Stretching zero-point energy of selenoformaldehyde

Consider the 3 bonds of selenoformaldehyde (SMILES C=[Se]), leaving out all other motion: 1 is C–Se (1.751 Å, a = 1.65 Å⁻¹); 2 and 3 are C–H (1.085 Å, a = 1.96 Å⁻¹). With Δrᵢ a bond's extension and aᵢ its Morse parameter, let xᵢ = aᵢΔrᵢ ∈ ℝ, pᵢ = −i∂/∂xᵢ and yᵢ = 1 − exp(−xᵢ). Wilson's kinetic matrix and B3LYP/def2-TZVPP force constants, rounded and without couplings under 0.4%, give symmetric matrices g and f. In cm⁻¹, H = p·gp + y·fy, with

p·gp = 4.4p₁² + 69.7(p₂² + p₃²) − 4.8(p₁p₂ + p₁p₃ + p₂p₃),
y·fy = 51700y₁² + 35700(y₂² + y₃²) + 1400(y₁y₂ + y₁y₃) + 390y₂y₃.

Bound its lowest eigenvalue E. All claims are about this model, not about experiment.

Bounds, including any figure marked "at least", are rounded outwards (lower ones down, upper ones up); within lower bounds, ε and d·η/2 are rounded up, and the bonds' energies down, while the full N is shrunk slightly. The percentages below come from the printed numbers.

Uncoupled, each bond would be a Morse oscillator with energy √(gᵢᵢfᵢᵢ) − gᵢᵢ/4, in all 475.849 + 2·1560.006 = 3595.861. Since |2gᵢⱼpᵢpⱼ| ≤ ε(gᵢᵢpᵢ² + gⱼⱼpⱼ²) for ε = |gᵢⱼ|/√(gᵢᵢgⱼⱼ), and likewise for f, paying for the cross terms leaves the shares (0.724, 0.827, 0.827) of the gᵢᵢ and (0.966, 0.977, 0.977) of the fᵢᵢ. So E ≥ 398.07 + 2·1403.5 = 3205.07, and with one quantum in bond 1 the next level is at least 3996.43.

Completing a square with any vector field F(x) gives p·gp ≥ div F − F·g⁻¹F. Take F = N(y − η) for a matrix N with diagonal d, so that div F = Σdᵢ(1 − yᵢ), and put η = f⁻¹d/2. What remains is a quadratic form, and

E ≥ tr N − d·η/2 whenever f − Nᵀg⁻¹N ⪰ 0.

For N = diag(368.8, 1489.7, 1489.7) that matrix has the pivots 19500, 2360, 3.69, and E ≥ 3348.2 − 31.38. The choice N = √(gf) makes the matrix vanish. Its trace is half the sum of the harmonic frequencies 934.4, 3110.1, 3199.9, which before their rounding is at least 3622.245. It has d = (470.10, 1576.07, 1576.07) and η = (0.00395, 0.0219, 0.0219), whose unrounded values give d·η/2 ≤ 35.409. A rounded version that passes the test exactly is N = [470.09, −41.08, −41.08; −38.06, 1576.06, −23.9; −38.06, −23.9, 1576.06], which gives 3586.801.

From above, take the product of exp(−bᵢ(1 − mᵢ)xᵢ + bᵢyᵢ), with b = (108.4, 22.63, 22.63) and means ⟨y⟩ = m = (0.00402, 0.0219, 0.0219). Its energy is 1780.29 (kinetic) + 1780.51 (variances) + 35.51 (m·fm). Ritz's method multiplies it by polynomials in y. Each distance below is to the best opposite bound, 3586.86909 or 3586.87007, relative to the anharmonic correction 35.409.

method | bound | distance | time
N diagonal | ≥ 3316.82 | 763% | 30 ms
N full (9 entries) | ≥ 3586.836 | 0.096% | 7 ms
degree 0 (1 function) | ≤ 3596.4 | 27% | 30 ms
degree 2 (10 functions) | ≤ 3587.07 | 0.57% | 30 ms
degree 4 (35 functions) | ≤ 3586.8727 | 0.010% | 20 ms
degree 6 (84 functions) | ≤ 3586.87007 | 0.0028% | 30 ms

Temple's inequality, with the variance 0.3971 at degree 6 and the next level's bound 3996.43, gives E ≥ 3586.86909. That beats the full N. So 3586.86909 ≤ E ≤ 3586.87007 for selenoformaldehyde, and the uncoupled value is too high by at least 8.9.

Forcing some entries of N to zero, and maximizing its trace again, shows what the 2 kinds of pair with the largest |NᵢⱼNⱼᵢ| are worth; the loss is the fall in the lower bound. Couplings are relative to the geometric mean of the diagonal, and the correlation of the y's is the Ritz state's.

pairs | bonds | in g | in f | correlation | loss
(1,2) (1,3) | C–Se, C–H | −0.137 | 0.016 | −0.066 | 150
(2,3) | C–H, C–H | −0.034 | 0.005 | −0.020 | 46

For other masses, recalculate the full N, and the Ritz value at degree 6 with b and m adapted to the new g. A deuteron on bond 2 makes g₂₂ = 37.6 and 3172.752 ≤ E ≤ 3172.795.

Gaps and ratios use the printed bounds unless stated. Intermediate decimals and uncertified values are each rounded from full precision. The final lower bound is from Temple's inequality. The rounded N that is printed proves less.